8 repelling beads joined by 8 springs

Classical beads a to h move in three dimensions. Each of the springs ab, bc, bd, bh, de, ef, eg, eh has the energy r²/2, and each of the 28 pairs of beads adds 1/r, r being their distance. Springs can cross. Enclose the lowest energy E₀.

Bounds are rounded outwards (lower ones down, upper ones up), the best c down, and energies in other dimensions up. Unless stated otherwise, gaps come from the printed bounds.

For any w > 0, 1/r ≥ m(w) − wr²/2 with m = (3/2)w^(1/3), and equality at w = 1/r³. Giving each pair a weight w leaves Σ m(w) plus a quadratic form in the positions, with the matrix Ω = L − L(w), where L is the springs' graph Laplacian and L(w) that of the weights. So Ω ⪰ 0 proves E₀ ≥ Σ m(w).

Equal weights. The degrees are 1, 4, 1, 2, 4, 1, 1, 2, and det(λ − L) = λ(λ − 1)²(λ − 2)(λ² − 5λ + 2)(λ² − 7λ + 8). Its lowest nonzero root, 0.4384, must cover the eigenvalue 8w of L(w), so w = 0.0548 and E₀ ≥ 15.95.

Paths. There are 8, 12, 4, 4 pairs at graph distances D = 1, 2, 3, 4. Try w = c/D³. By Cauchy–Schwarz a pair's r² is at most D times the sum of r² along a shortest path, so it loads each spring there by c/D², shared equally among such paths. The loads, divided by c, are
bd bh de eh: 1 + 3/4 + 2/9 + 2/16 = 2.0972
ab bc ef eg: 1 + 3/4 + 1/9 + 2/16 = 1.9861
Loads up to 1 keep Ω ⪰ 0, so c ≈ 0.4768. The unrounded c gives m ≈ 1.1719, 0.5859, 0.3906, 0.2930 and E₀ ≥ 19.14. Testing Ω directly allows c = 0.5342, for 19.87.

Free weights. E is convex in the Gram matrix of the beads, so its minimum in 7 dimensions is easy to find, and its unrounded distances give the best w, here rounded down.
pairs | D | r | w | m | r in 3D
ab bc ef eg | 1 | 1.294 | 0.461 | 1.15875 | 1.29
bd bh de eh | 1 | 1.337 | 0.418 | 1.12154 | 1.34
ac fg | 2 | 1.808 | 0.169 | 0.82932 | 1.80
ad ah cd ch df dg fh gh | 2 | 2.370 | 0.0751 | 0.63286 | 2.37
be | 2 | 2.324 | 0.0796 | 0.64525 | 2.33
dh | 2 | 1.323 | 0.431 | 1.13305 | 1.32
ae bf bg ce | 3 | 3.373 | 0.026 | 0.44437 | 3.38
af ag cf cg | 4 | 4.367 | 0.012 | 0.34341 | 4.18–4.55
Ω has the diagonal 0.17, 2.11, 0.17, 0.433, 2.11, 0.17, 0.17, 0.433, and exact elimination finds only the positive pivots 0.170, 0.399, 0.002, 0.102, 0.02, 0.0007, 0.0006. So E₀ ≥ 20.7721. Weights of 14 digits (<0.01 s) give 20.7777, and with the best of 150 descents in 3D,
20.7777 ≤ E₀ ≤ 20.7803.

Relative to the upper bound, the gap is 23% with equal weights, 7.9% with paths, 4.4% with the best c and 0.013% with free weights. The relaxed optimum spans 4 dimensions (numerically), with Σx² = 20.1, 1.63, 1.63, 0.876 along its principal axes. The trial has Σx² = 20.2, 3.25, 0.875. Of the gap, from unrounded values, 0.1% is the quadratic form Ω, and the tangents lose 99.9%, led by the row of af (99.2%). The best energies found in 1D (23.2974) and in 2D (20.8338) obey the same bound.